Temple and Schur bounds for Cr₃Ni as a three-armed star

Site 1 is Ni²⁺ (s = 1); sites 2, 3, 4 are Cr³⁺ (s = 3/2). H = Σ J Sᵢ·Sⱼ over 3 bonds (model values, cm⁻¹):
J = 16 on 1–3
J = 12 on 1–2
J = 10 on 1–4
Bound E(S), the lowest energy of total spin S, and find the ground state's spin.

Bounds are rounded outwards (lower ones down, upper ones up), and the squared elements w and the terms of Schur's sum are rounded up. Errors and differences come from the printed numbers.

With S(…) summing spins, H is H₀ = 12 S₁·S(2,3,4) plus V = 4 S₁·S₃ − 2 S₁·S₄. If S(2,4) and S(2,3,4) have spins a and b, H₀ has Kambe's levels ε = −6 b(b+1) + 6 S(S+1) − 12. Piece by piece,
  4 S₁·S₃ ≥ −4×1×(3/2 + 1) = −10
  −2 S₁·S₄ ≥ −2×1×(3/2) = −3
So V ≥ −10 − 3 = −13.

By Weyl, a sector's nth level is at least its nth ε − 13; ρ is this bound for n = 2. Its first Kambe state has ⟨H⟩ = η ≥ E, where each bond of V adds J × projection factors × the dot product of the groups it joins. V's squared elements w to other states follow from 6j symbols, and only nonzero ones are listed. Temple gives E ≥ η − Σw/(ρ − η) if η < ρ. The Schur complement gives E ≥ L if L < ρ and Σ w/(ε − 13 − L) ≤ η − L.

S = 7/2, 6 multiplets: (a, b) = (3, 9/2) at ε = −66, (2, 7/2) at −12, (3, 7/2) at −12, (1, 5/2) at 30, …
  η = −66 + 4×(1/3)×(−11/2) − 2×(1/3)×(−11/2) = −209/3, between −69.6667 and −69.6666, and ρ = −25.
  To (2, 7/2) at −12: w = 2²×35/48 < 2.917
  To (3, 7/2) at −12: w = (2×4 + 2)²×35/144 < 24.31
  Temple: E ≥ −69.6667 − 27.227/44.6666 ≥ −70.277.
  Schur: L = −70.269 works, as 2.917/45.269 + 24.31/45.269 ≤ 0.0645 + 0.5371 = 0.6016 ≤ 0.6023.

S = 5/2, 9 multiplets: (a, b) = (2, 7/2) at ε = −54, (3, 7/2) at −54, (1, 5/2) at −12, (2, 5/2) at −12, …
  η = −54 + 4×(3/7)×(−9/2) − 2×(2/7)×(−9/2) = −414/7, between −59.1429 and −59.1428. The lowest ε is degenerate, so Weyl's E ≥ −67 stands.

Diagonalization certifies −70.14288 ≤ E(7/2) ≤ −70.14287. Errors from that upper end, relative to η − E ≈ −69.6666 + 70.14287 = 0.47627, with Schur and Ritz keeping the lowest Kambe states exactly:
  Weyl: ≥ −79 (1860%)
  Temple: ≥ −70.277 (28%)
  1 state: ≥ −70.269 (26%), ≤ −69.6666 (100%)
  3 states: ≥ −70.14357 (0.15%), ≤ −70.1381 (1.0%)
Second-order perturbation theory, −69.6666 − 2.917/54 − 24.31/54 ≈ −70.171, is too low by 5.9% of η − E.

For other spins Weyl gives E(3/2) ≥ −55 from (1, 5/2), E(1/2) ≥ −43 from (0, 3/2), E(9/2) ≥ −25 from (3, 9/2), and no less for the rest. So S = 7/2 is lowest, by between −67 + 70.14287 = 3.14287 and −59.1428 + 70.14288 = 11.00008 cm⁻¹.